Sums of squares for a spin-½ chain with XZX, XX and XZ terms

Each site n ∈ ℤ has a spin ½, with Pauli matrices Xₙ, Yₙ, Zₙ, and

H = Σₙ [−XₙZₙ₊₁Xₙ₊₂ − 1.5 XₙXₙ₊₁ − 0.5 XₙZₙ₊₁].

Bound the ground-state energy per site, e, by writing H as a constant plus squares.

Bounds are rounded outwards (lower ones down, upper ones up), but values after ≈ are rounded to the nearest. Gaps come from the printed numbers.

Term by term, e ≥ −3. Anticommuting terms do better: (−0.5X₁Z₂ − X₂Z₃X₄ − 1.5X₂X₃)² = 3.5, so e ≥ −√3.5 ≥ −1.871.

A square A†A has a nonnegative mean, and a Pauli string's lies in [−1, 1]. Write ≃ for equality once summed over translates.
A = 11 − 3X₁Z₂ − 9X₂X₃ − 6X₂Z₃X₄ has A†A = 247 − 66X₁Z₂ − 198X₂X₃ − 132X₂Z₃X₄ ≃ 247 − 198X₁X₂ − 66X₁Z₂ − 132X₁Z₂X₃.
The summand of H is then ≃ (1/132) A†A − 247/132, so e ≥ −247/132 ≈ −1.8712. That does no better than the anticommuting sets.

Matrix-product states of bond dimension χ give e ≤ −1.848729 (χ = 2) and −1.848732 (χ = 4 to 32). The best product state found has −1.787325, which puts the correlation energy at about 0.061407. Gaps to −1.848732 below are fractions of that.

A semidefinite program finds the best squares built from all strings, of limited length, in a window of sites, with leftover terms of H bounded by their size:

most factors | most sites spanned | window | strings | e ≥ | gap | time
1 | 1 | 4 | 13 | −2.582 | 12× | 0.01 s
1 | 1 | 12 | 37 | −2.582 | 12× | 0.02 s
2 | 2 | 4 | 40 | −1.84890 | 0.27% | 0.03 s
2 | 2 | 10 | 112 | −1.848754 | 0.036% | 0.3 s
2 | 3 | 6 | 100 | −1.848737 | 0.0081% | 0.2 s
3 | 3 | 4 | 112 | −1.84890 | 0.27% | 0.2 s
3 | 3 | 6 | 208 | −1.848735 | 0.0049% | 2 s

So −1.848735 ≤ e ≤ −1.848732. The lower bound comes from the row (3, 3, 6), by a separate certificate that is not printed.

uncertified mean | best row's optimum | trial state
XₙZₙ₊₁Xₙ₊₂ | 0.454 | 0.454
XₙXₙ₊₁ | 0.800 | 0.800
XₙZₙ₊₁ | 0.391 | 0.392